Weighted cluster bounds for the infinite-U Hubbard model on a chain with four-rings, 8-rings and six sites per cell at n = 1/2

Spin-½ electrons move on an infinite one-dimensional lattice with sites A, B, C, D, E and F in each cell, and the operators c are projected so that no site is doubly occupied. Each cell's bonds, with the far end's cell offset in brackets, are of four types:
  α: A–D, A–E, C–D, C–E
  β: B–F
  γ: D–F, E–B(1)
  δ: D–E(1)
Coordination numbers are 2 for A, B, C and F, and 4 for D and E.

  H = −Σ_bonds t T_ij,

with T_ij = Σ_σ (c†_iσ c_jσ + h.c.) and n_i = n_i↑ + n_i↓. Here t = 1. There are n = 1/2 electrons per site, or 3 per cell, and e is the ground-state energy per site. How well do clusters of 2 to 10 sites bound e from below?

Bounds are rounded outwards (lower ones down, upper ones up). Unless stated otherwise, gaps and percentages come from the printed numbers.

Single bonds. First write H as a sum of two-site operators h.
  α, 4 per cell (1 = A, 2 = D): h = −T_12. With N = 0 to 2 electrons the lowest levels are 0, −1 and 0.
  β, 1 per cell (1 = B, 2 = F): the same h as α.
  γ, 2 per cell (1 = D, 2 = F): the same h as α.
  δ, 1 per cell (1 = D, 2 = E): the same h as α.
The minima add, so e ≥ [4 × (−1) − 1 + 2 × (−1) − 1]/6 ≥ −1.3334.

Upper bounds come from trial states. Uncorrelated sites, filled at random, have energy 0. A Fermi sea with one fixed spin direction on each site (a net spin of 0.25 per site) gives e ≤ −0.6314. Matrix-product states of bond dimension 16, 40 and 100 give e ≤ −0.7408, −0.7441 and −0.7444. A gap is the distance from a lower bound to −0.7444, relative to the energy 0.7444 gained over the uncorrelated sites.

Anderson's clusters. Averaging a ground state over the lattice's symmetries keeps its energy and gives equivalent terms equal means. The equivalent sites are A ~ C, B ~ F and D ~ E. So if a cluster operator h has the same total coefficient, for each type of term, as one cell of H − μ Σ n_i, then 6e − 3μ = ⟨h⟩, which is at least the lowest level λ of h over all sectors of particle number and Sᶻ. Each bound has its own best μ, and a cluster's means refer to a mixture of the lowest states of h with the right density. Several clusters (I, II, …) may share h, and then their λ add. In equal sharing, each of them counts once for every symmetric copy that it has per cell. The table gives the lower bound on e when each total is shared equally, and when the shares are optimized. Sites are named by position, so B1 is site B of cell 1.
row | sites | shape | bonds | largest sector | equal weights | optimized | gap | seconds
(a) | A0 D0 F0; B0 D0 F0; A0 D0 E1 | path; path; path | 1α 1γ; 1β 1γ; 1α 1δ | 6 | −0.9737 | −0.9719 | 31% | <0.1
(b) | B0 D0 F0; A0 D0 E1 | path; path | 1β 1γ; 1α 1δ | 6 | −1.0599 | −1.0599 | 42% | <0.1
(c) | A0 B0 D0 F0; A0 C0 D0 E1 | path; star | 1α 1β 1γ; 2α 1δ | 12 | −0.9343 | −0.9179 | 23% | <0.1
(d) | A0 B0 D0 F0; B0 D0 F0 E1 | path; path | 1α 1β 1γ; 1β 1γ 1δ | 12 | −1.0574 | −1.0541 | 42% | <0.1
(e) | A0 B0 D0 F0 E1 | tree | 1α 1β 1γ 1δ | 30 | −0.9266 | −0.9266 | 24% | <0.1
(f) | A0 D0 E0 B1 E1 F1 | path | 2α 1β 1γ 1δ | 90 | −0.8938 | −0.8938 | 20% | <0.1
(g) | A0 B0 C0 D0 F0 E1 | tree | 2α 1β 1γ 1δ | 90 | −0.8213 | −0.8199 | 10% | <0.1
(h) | A0 C0 D0 E0 B1 E1 F1 | 4-ring, three dangling sites | 4α 1β 1γ 1δ | 210 | −0.8277 | −0.8268 | 11% | 0.2
(i) | A0 B0 C0 D0 E0 F0 E1 | 4-ring, three dangling sites | 4α 1β 1γ 1δ | 210 | −0.8122 | −0.7882 | 5.9% | 0.3
(j) | A0 C0 D0 E0 F0 B1 E1 F1 | 4-ring, four dangling sites | 4α 1β 2γ 1δ | 560 | −0.8029 | −0.7957 | 6.9% | 0.6
(k) | D0 A1 C1 D1 E1 B2 D2 F2 | 4-ring, four dangling sites | 4α 1β 2γ 1δ | 560 | −0.8180 | −0.7803 | 4.8% | 0.7
(l) | A0 C0 D0 E0 A1 B1 D1 E1 F1 | 4-ring, two 8-rings | 6α 1β 2γ 1δ | 1680 | −0.8172 | −0.8113 | 9.0% | 2
(m) | D0 A1 B1 C1 D1 E1 F1 B2 E2 | 4-ring, five dangling sites | 4α 1β 2γ 2δ | 1680 | −0.7888 | −0.7807 | 4.9% | 2
(n) | A0 C0 D0 E0 A1 B1 C1 D1 E1 F1 | two 4-rings, four 8-rings | 8α 1β 2γ 1δ | 4200 | −0.8048 | −0.8048 | 8.1% | 3
(o) | D0 A1 B1 C1 D1 E1 F1 B2 E2 F2 | 4-ring, six dangling sites | 4α 2β 2γ 2δ | 4200 | −0.7751 | −0.7750 | 4.1% | 3
With equal weights (d), (h), (k), (l) and (n) each lose to some smaller cluster. At equal size, optimized (m) beats (l) and (o) beats (n) despite having fewer bonds.

Number the sites as listed, from 1. Row (a) has bonds α 12, γ 23 in I, β 13, γ 23 in II and α 12, δ 23 in III. Its optimized weights, at μ = 0, round to
  h on I = −2.33 T_12 − 1.4 T_23.
  h on II = −T_13 − 0.6 T_23.
  h on III = −1.67 T_12 − T_23.
With 0, 1, 2, … electrons the lowest levels are about 0.00, −2.718, −2.718, 0.00 on I; 0.00, −1.166, −1.166, 0.00 on II; 0.00, −1.947, −1.947, 0.00 on III. The proved minima give e ≥ [−2.7183 − 1.1662 − 1.9466]/6 ≥ −0.9719.

Row (c) has bonds α 13, β 24, γ 34 in I and α 13 23, δ 34 in II. Its optimized weights, at μ = 0.07, round to
  h on I = −0.9 T_13 − T_24 − 2 T_34 − 0.07 n_1 − 0.07 n_2 − 0.07 n_4 − 0.07 n_3.
  h on II = −3.1(T_13 + T_23)/2 − T_34 − 0.07(n_1 + n_2)/2 − 0.04 n_3 − 0.03 n_4.
The levels are about 0.00, −2.45, −2.899, −2.59, −0.28 on I; 0.00, −2.45, −2.818, −2.51, −0.14 on II. The proved minima give e ≥ [−2.8987 − 2.8184 + 0.07 × 3]/6 ≥ −0.9179.

Row (g) has bonds α 14 34, β 25, γ 45, δ 46. Its optimized weights, at μ = 0, round to
  h = −4(T_14 + T_34)/2 − T_25 − 2 T_45 − T_46 + 0.11 n_2 − 0.11 n_5 + 0.09 n_4 − 0.09 n_6.
The levels are about 0.00, −3.63, −4.71, −4.919, −4.66, −3.67, 0.00. The proved minimum gives e ≥ −4.9194/6 = −0.8199.

Row (k) has bonds α 24 25 34 35, β 68, γ 56 78, δ 15. In its certificate, at μ = 0.02, h is the sum over rows of the coefficient times the average of the operators.
operators | equal share | mean at equal shares (uncertified) | optimized coefficient, rounded
T_ij on α bonds, total −4:
  T_24, T_34 | 1/2 | 0.69 | −0.8
  T_25, T_35 | 1/2 | 0.53 | −3.2
T_ij on γ bonds, total −2:
  T_56 | 1/2 | 0.49 | −1.7
  T_78 | 1/2 | 0.79 | −0.3
n_i on B and F, total −0.04:
  n_6 | 1/2 | 0.49 | −0.06
  n_8 | 1/2 | 0.50 | 0.02
n_i on D and E, total −0.04:
  n_1 | 1/4 | 0.46 | −0.07
  n_4 | 1/4 | 0.51 | 0.04
  n_5 | 1/4 | 0.50 | −0.02
  n_7 | 1/4 | 0.50 | 0.01
The terms that leave no choice add −T_68 − T_15 − 0.04(n_2 + n_3)/2.
The levels are about 0.00, −3.12, −4.26, −4.740, −4.742, −4.67, −4.14, −3.18, −0.12. The proved minimum gives e ≥ [−4.7416 + 0.02 × 3]/6 ≥ −0.7803. Equal weights let ⟨T_78⟩ exceed ⟨T_56⟩ by 0.30, and the optimum brings both to about 0.51.

Reweighting (k) gains 0.0377, or 51% of its gap at equal weights. By the unrounded bounds of separate runs, reweighting only T_ij gives 97% of that gain and only n_i gives under 1%.

The gap 0.0359 of (k) splits among the terms of H by the difference of their uncertified means:
term | coefficient per site | mean in the bound | in the best trial state | part of the gap
T_ij on α bonds | −2/3 | 0.600 | 0.613 | −0.009
T_ij on β bonds | −1/6 | 0.757 | 0.807 | −0.008
T_ij on γ bonds | −1/3 | 0.512 | 0.431 | 0.027
T_ij on δ bonds | −1/6 | 0.501 | 0.344 | 0.026

Result: −0.7750 ≤ e ≤ −0.7444, a gap of 4.1%. The lower bound comes from row (o), by a separate certificate that is not shown. The best mean-field energy found, −0.6314, is too high by 0.1130 to 0.1436.